Two-mode Dicke model of 10 + 20 qubits with a direct dipole coupling

Qubits with Pauli matrices X, Y, Z form groups of N = 10 and 20, and Σₛ sums over group s. They couple to two untruncated modes through q = a + a†, q′ = b + b† and yₛ = ΣₛXᵢ/√Nₛ. In units of a's quantum,
H = a†a + b†b + 0.125Σ₁Zᵢ + 2Σ₂Zᵢ + 0.5qy₁ + 0.3qy₂ − 0.3q′y₁ + 0.4q′y₂ + 0.5y₁y₂.
Enclose the ground energy E over all spin sectors, and ⟨q²⟩.

Bounds are rounded outwards (lower ones down, upper ones up), and product states' energies are rounded up. Gaps come from the printed numbers.

With |A|² = A†A, a†a = |a − a†|²/4 + q²/4 − 1/2, so the commuting coordinates x = (q, q′, y₁, y₂) have the potential xᵀKx/4, with K = [1, 0, 1, 0.6; 0, 1, −0.6, 0.8; 1, −0.6, 0, 1; 0.6, 0.8, 1, 0]. The qubits' splittings are Δ = 0.25, 4. If each group were an oscillator (Holstein–Primakoff), the squared frequencies would be the eigenvalues of diag(1, 1, 0.25, 4)(K + diag(0, 0, 0.25, 4)), so z⁴ − 18.0625z³ + 28.785z² − 6.2725z − 4.1044 = 0 and z ≈ −0.268, 0.740, 1.27, 16.3. A negative root means that ⟨X⟩ = 0 is unstable at large N, so there is no estimate. A product state with ⟨X⟩ = 0.988, −0.199, and each mode in its best Gaussian state, gives E ≤ −44.1333. Ritz's method on 18480 permutation-symmetric states about it gives E ≤ −44.1887, a gain of C ≈ 0.0554.

From below, subtract |A|²/4 for one operator A on each mode and each qubit, as if the ground state were a Gaussian in x.
For a: A = (a − a†) + 0.9689q − 0.0401q′ + 0.8718y₁ + 0.1246y₂. Its commutator leaves (0.9689 − 1)/2 = −0.01555.
For b: A = (b − b†) − 0.04q + 0.9452q′ − 0.7683y₁ + 0.1664y₂. Its commutator leaves (0.9452 − 1)/2 = −0.0274.
For a qubit of group 1: A = −icY + 1.2693(X − y₁/√10) + (0.036q − 0.0317q′ + 0.0634y₁ + 0.0108y₂)/√10. Its own X has the weight 1.2693 + (0.0634 − 1.2693)/10 = 1.14871, so c = 0.25/1.14871 ≈ 0.21764 makes the commutator supply 0.125Z. In the sum over the group, Σ(X − y/√N)² = N − y² and its cross terms cancel, so the group costs 10(c² + 1.2693²)/4 ≤ 4.1463.
For a qubit of group 2: A = −icY + 2.022(X − y₂/√20) + (0.2414q + 0.3222q′ + 0.5064y₁ + 2.0112y₂)/√20. Its own X has the weight 2.022 + (2.0112 − 2.022)/20 = 2.02146, so c = 4/2.02146 ≈ 1.97877, and the cost is 20(c² + 2.022²)/4 ≤ 40.0201.
Let W's rows be the linear forms in x that end each A. What is left of K is
K + diag(0, 0, 1.2693², 2.022²) − WᵀW = [0.00006283, 0.00002301, 0.00005362, 0.00003858; 0.00002301, 0.00017122, 0.00000404, 0.0000489; 0.00005362, 0.00000404, 0.00034184, 0.00006244; 0.00003858, 0.0000489, 0.00006244, 0.0002278].
That is positive semidefinite, with the nonzero pivots 6.3e-5, 1.6e-4, 2.9e-4, 1.9e-4, so E ≥ −0.01555 − 0.0274 − 4.1463 − 40.0201 = −44.20935.

With more digits, and with parts of W left out:
restriction | lower bound | gap/C | time
no x in the modes' A (adiabatic) | −45.135 | 17 | 10 ms
W diagonal | −46.370 | 39 | 10 ms
no q or q′ in the qubits' A | −44.413 | 4.0 | 20 ms
no y in the modes' A | −44.681 | 8.9 | 20 ms
no restriction | −44.2082 | 0.35 | 20 ms

Re-optimized squares give H + 0.05q² ≥ −43.886 and H − 0.01q² ≥ −44.2887. Subtracting E ≤ −44.1887 and dividing shows 6.054 ≤ ⟨q²⟩ ≤ 10 in the ground state, where a's vacuum has 1.

With one thing changed, and C taken afresh in each row:
change | product state's ⟨X⟩ | its energy | oscillator estimate | E | gap/C
mode–qubit couplings × 0.25 | 0.662, −0.117 | −41.303 | unstable | [−41.398, −41.387] | 0.13
× 0.5 | 0.905, −0.163 | −41.737 | unstable | [−41.809, −41.774] | 0.95
× 0.75 | 0.969, −0.182 | −42.692 | unstable | [−42.756, −42.730] | 0.68
× 1.5 | 0.997, −0.27 | −48.424 | unstable | [−48.568, −48.547] | 0.17
× 2 | 0.999, −0.525 | −55.113 | unstable | [−55.371, −55.279] | 0.55
each N × 4 | 0.988, −0.199 | −176.533 | unstable | [−176.607, −176.588] | 0.35
each N × 20 | 0.988, −0.199 | −882.667 | unstable | [−882.740, −882.722] | 0.33